First stop band for sound in a laminate of six layers

Longitudinal waves cross an infinite laminate of period 1, obeying −(p u′)′ = λ w u with λ = (2πν)². Its layers have thicknesses d = 0.1, 0.05, 0.1, 0.2, 0.25 and 0.3, moduli p = 4, 50, 4, 50, 20 and 50, and densities w = 2, 8, 8, 1.5, 12 and 12. Bound the frequencies ν₁ and ν₂ at the edges of the first gap.

Bounds are rounded outwards (lower ones down, upper ones up). Percentages come from the printed numbers, and those after “at least” are rounded down.

The edges are the two lowest antiperiodic eigenvalues λⱼ = 1/xⱼ, and by Hadamard's theorem the period's transfer matrix has (2 + tr T)/4 = Π(1 − λxⱼ). A layer with r = d/p, m = wd and φ² = λrm multiplies (u, pu′) by [[cos φ, r sin φ/φ], [−λm sin φ/φ, cos φ]]. The running product T is a power series with exact rational coefficients, shown here cut short and rounded:

through layer | r | m | T₁₁ | T₁₂ | T₂₁ | T₂₂
1 | 0.025 | 0.2 | 1 − 0.0025λ + 1.0417×10⁻⁶λ² | 0.025 − 2.0833×10⁻⁵λ | −0.2λ + 0.00016667λ² | 1 − 0.0025λ + 1.0417×10⁻⁶λ²
2 | 0.001 | 0.4 | 1 − 0.0029λ + 1.7283×10⁻⁶λ² | 0.026 − 0.0000284λ | −0.6λ + 0.0012333λ² | 1 − 0.0127λ + 1.0548×10⁻⁵λ²
3 | 0.025 | 0.8 | 1 − 0.0279λ + 0.00012823λ² | 0.051 − 0.00068923λ | −1.4λ + 0.01222λ² | 1 − 0.0435λ + 0.00024627λ²
4 | 0.004 | 0.3 | 1 − 0.0341λ + 0.00019503λ² | 0.055 − 0.00089463λ | −1.7λ + 0.02149λ² | 1 − 0.0594λ + 0.00048226λ²
5 | 0.0125 | 3 | 1 − 0.0741λ + 0.0012944λ² | 0.0675 − 0.0027465λ | −4.7λ + 0.174415λ² | 1 − 0.24315λ + 0.0053698λ²
6 | 0.006 | 3.6 | 1 − 0.1131λ + 0.0032622λ² | 0.0735 − 0.0049560λ | −8.3λ + 0.504895λ² | 1 − 0.49695λ + 0.018777λ²

The full, unrounded product has
(2 + tr T)/4 ≈ 1 − 0.1525125 λ + 0.005509902 λ² − 7.647849×10⁻⁵ λ³ + 5.482433×10⁻⁷ λ⁴ − 2.388103×10⁻⁹ λ⁵ + …

The xⱼ are the Green's operator's eigenvalues, all positive, and Newton's identities give its traces sₙ = Σ xⱼⁿ:
s₁ = Σr Σm/4 = 0.0735×8.3/4 = 0.1525125
s₂ ≈ 0.1525125 s₁ − 0.005509902 × 2 ≈ 0.01224026
s₃ ≈ 0.1525125 s₂ − 0.005509902 s₁ + 7.647849×10⁻⁵ × 3 ≈ 0.001255899
s₄ ≈ 0.1525125 s₃ − 0.005509902 s₂ + 7.647849×10⁻⁵ s₁ − 5.482433×10⁻⁷ × 4 ≈ 0.0001335686
s₅ ≈ 0.1525125 s₄ − 0.005509902 s₃ + 7.647849×10⁻⁵ s₂ − 5.482433×10⁻⁷ s₁ + 2.388103×10⁻⁹ × 5 ≈ 1.431544×10⁻⁵

Since x₁ ≤ s₁, ν₁ ≥ 0.407 (Lyapunov, Krein). The ratio sₙ/sₙ₋₁ bounds x₁ from below, being a weighted mean of the xⱼ. Likewise the roots of (s₃ − xs₂)(s₅ − xs₄) = (s₄ − xs₃)² are Ritz values, and bound x₁ and x₂ from below. From these s₂ to s₅, x² − 0.129720x + 0.00239755 ≈ 0, so x₁ ≥ 0.10739 and x₂ ≥ 0.0223. Each leaves less of s₅ for the other: x₁⁵ + x₂⁵ ≤ s₅, with x₂ ≤ x₁, gives x₁ ≤ 0.10744 and x₂ ≤ 0.0318. The exact traces confirm all four. Without rounding, in terms of ν = 1/(2π√x), and ending at other traces, against a true gap of about 0.5188 (uncertified, from the roots of 2 + tr T):

last trace | ν₁ | ν₂ | share of the gap proved
1 | ≥ 0.407 | ≥ 0.576 | none
2 | [0.478, 0.562] | ≥ 0.576 | 2.70%
3 | [0.484, 0.497] | ≥ 0.672 | 33.7%
4 | [0.4854, 0.4868] | [0.779, 1.400] | 56.3%
5 | [0.485575, 0.485654] | [0.903, 1.066] | 80.4%
6 | [0.4855892, 0.4855940] | [0.968, 1.019] | 93.0%
7 | [0.4855902, 0.4855905] | [0.993, 1.009] | 97.8%
8 | [0.4855902, 0.4855903] | [1.0011, 1.0055] | 99.4%
9 | [0.4855902, 0.4855903] | [1.0034, 1.0047] | 99.8%

Nine traces take 28 ms and forbid 0.4855903 < ν < 1.0034, a band 70% as wide as its central frequency. By their upper bounds, the two edges supply at least 70% and 16% of s₁, and 98% and 1.2% of s₃. The travel time is Σ√(rm) ≈ 0.0707 + 0.0200 + 0.141 + 0.0346 + 0.194 + 0.147, so Bragg's condition gives ν ≈ 0.823, inside the gap.